Beyond T2 with three-electron density matrices: silylcyclobutadiene (C₄H₆Si) with C2–H2 at 2.1 Å, (6e, 6o)

The model geometry is Cs, with these bond lengths in Å: C1–C2 1.33; C1–C4 1.57; C2–C3 1.54; C3–C4 1.34; Si–C4 1.86; C1–H1 1.07; C2–H2 1.07; C3–H3 1.07; Si–H4, Si–H6 1.47; Si–H5 1.46. Angles: C4–C1–C2 90°, Si–C4–C1 134°, H1–C1–C2 136°, H2–C2–C1 136°, H3–C3–C2 134°, H5–Si–C4 109°, H4–Si–C4 109°. Dihedrals: H4–Si–C4–C1 −59°, C4–C1–C2–C3 0°, Si–C4–C1–C2 180°, H1–C1–C2–C3 180°, H2–C2–C1–C4 180°, H3–C3–C2–C1 180°, H5–Si–C4–C1 180°. From there C2–H2 is set to 2.1 Å, the pieces moving rigidly. H is the Coulomb Hamiltonian of 6 electrons in the 6 natural orbitals of a ¹A′ CASSCF/6-31G solution, with 19 inner orbitals (17 a′, 2 a″) kept full. This finite model is defined by its integrals in double precision, and its lower bounds say nothing about the continuum.

Orbitals (Cs labels; main atomic weights):
1 (a″): π(C–C); C3 2p 28%, C4 2p 27%, C2 2p 22%
2 (a″): mixed; C1 2p 28%, C2 2p 27%, C4 2p 22%
3 (a′): σ(C2–H2); H2 1s 50%, C2 2p 36%
4 (a′): σ*(C2–H2); H2 1s 49%, C2 2p 33%
5 (a″): mixed; C1 2p 28%, C2 2p 28%, C3 2p 22%
6 (a″): π*(C–C); C3 2p 29%, C4 2p 26%, C2 2p 23%

The determinant Φ with occupations |222000⟩ lies at −443.4189 hartree. E is H's lowest singlet eigenvalue, in millihartree (mEh) from there, and −E will be called the correlation energy. How much of the gap that the two-electron conditions leave do the four three-electron conditions close, and which of them matter?

Energy bounds are rounded outwards (lower ones down, upper ones up). The gaps and percentages that follow come from the printed numbers, except the last sentence's shares, which are rounded to add up to 100%.

⟨H⟩ is linear in the one- and two-electron density matrices (the moments), so its minimum under conditions that every state obeys is a lower bound, here certified in interval arithmetic. The minimizing moments are called the optimum. With annihilators a, occupations n = a†a and their total N, ⟨B†B⟩ ≥ 0 for any linear combination B of monomials aa (D), a†a† (Q) or a†a (G). For aaa (T1) or a†aa (T2), the three-electron terms cancel in ⟨B†B + BB†⟩ ≥ 0. The moments are spin-invariant, and obey the sum rules ⟨X(N − 6)⟩ = ⟨XS_z⟩ = 0 for X = 1 or a†a.

Full CI (95 ¹A′ functions) gives a state Ψ with the leading weights |222000⟩ 0.738, |220200⟩ 0.108, |202020⟩ 0.051, |112011⟩ 0.044, |211110⟩ 0.011, |022020⟩ 0.0080. Ψ proves E ≤ −148.3478 and is numerically exact, so a lower bound's gap to that is its own slack. With two-electron moments alone:
conditions | E ≥ | gap | gap over −E | seconds
DQG | −155.14 | 6.7922 | 4.6% | 0.08
DQG+T1 | −149.922 | 1.5742 | 1.1% | 0.1
DQG+T1+T2 | −148.570 | 0.2222 | 0.15% | 0.6

T1 and T2 each ask only that a sum of two squares be positive. With three-electron moments as further unknowns, each square can be held positive alone: ⟨B†B⟩ ≥ 0 for B of type aaa (D3) and a†a†a† (Q3), which add up to T1, and a†aa (E3) and a†a†a (F3), which add up to T2. The sum rules, now also with X = a†a†aa, tie the 20 electron triples to the 15 pairs. The unknowns grow from 204 to 1,579, and the new conditions are matrices of these sizes, by spatial symmetry.
operators | a′ | a″
D3, Q3, spin 1/2 | 34 | 36
D3, Q3, spin 3/2 | 12 | 8
E3, F3, spin 1/2 | 104 | 112
E3, F3, spin 3/2 | 46 | 44

Each line below adds some of them to DQG+T1+T2. An eigenvalue is the least value of a condition's mean square over B with coefficients of norm 1, and the last column has those below −10⁻⁵ of the conditions left out, at the optimum found. That optimum is uncertified. Its three-electron moments do not enter ⟨H⟩ and need not be unique, so one violated inequality can sometimes be mended at no cost, even where the whole condition cannot.
added | E ≥ | gap over −E | share of the DQG+T1+T2 gap closed | seconds | eigenvalues
D3 and Q3 | −148.557 | 0.14% | 5.9% | 3.5 | E3 −0.0056, F3 −0.0051
E3 | −148.3661 | 0.012% | 92% | 4.5 | D3 −0.00002, Q3 −0.00037, F3 −0.00051
F3 | −148.3675 | 0.013% | 91% | 4.7 | D3 −0.00034, Q3 −0.00002, E3 −0.00043
E3 and F3 | −148.3540 | 0.0042% | 97% | 6.0 | –
all four | −148.3535 | 0.0038% | 97% | 6.1 | –

With D3 and Q3, the optimum violates E3, for example on orbitals 4 [σ*(C2–H2)], 5 [mixed] and 6 [π*(C–C)]. Take B₁ = a†₆↓a₅↑a₄↑ and B₂ = a†₅↓a₆↑a₄↑.
rounded mean of | Ψ | optimum
B₁†B₁ = n₄↑n₅↑(1−n₆↓) = n₄↑n₅↑ − n₄↑n₅↑n₆↓ | 0.0095 | 0.0082
B₂†B₂ = n₄↑(1−n₅↓)n₆↑ | 0.0021 | 0.0012
B₁†B₂ = −n₄↑a†₅↑a†₅↓a₆↓a₆↑ | −0.0039 | −0.0041
In the last column the cross term's size exceeds the Cauchy–Schwarz limit √(0.0082×0.0012) = 0.0031. For B = B₁ + 2B₂, ⟨B†B⟩ = 0.0082 + 4×0.0012 − 4×0.0041 = −0.0034, against 0.0023 in Ψ. T2 lets this pass, because the optimum's ⟨BB†⟩ is about 0.16, which makes up for it. Imposing this 2×2 block alone gains next to nothing.

The optima can be compared with Ψ. In this selection, n with no arrow counts both spins, and S is an orbital's spin.
rounded mean of | Ψ | all four | DQG+T1+T2 | DQG
n₁ | 1.909 | 1.909 | 1.909 | 1.910
n₂ | 1.793 | 1.793 | 1.791 | 1.755
n₃ | 1.729 | 1.729 | 1.729 | 1.725
n₄ | 0.271 | 0.271 | 0.271 | 0.290
n₅ | 0.207 | 0.207 | 0.208 | 0.227
n₆ | 0.091 | 0.091 | 0.091 | 0.094
a†₄↑a†₄↓a₃↓a₃↑ | −0.329 | −0.329 | −0.328 | −0.334
a†₅↑a†₅↓a₂↓a₂↑ | −0.227 | −0.227 | −0.227 | −0.225
a†₅↑a†₅↓a₁↓a₁↑ | −0.094 | −0.094 | −0.094 | −0.095
S₁·S₂ | −0.036 | −0.036 | −0.036 | −0.041
S₂·S₅ | 0.011 | 0.011 | 0.011 | 0.020

So −148.3535 ≤ E ≤ −148.3478. The three-electron conditions divide the gap by about 0.2222/0.0057 = 39, for 10 times the run time. What is left is the sum of the certificate's squares in Ψ. In the one found, before rounding, E3 holds 48%, F3 holds 46%, D3 holds 3% and Q3 holds 3%.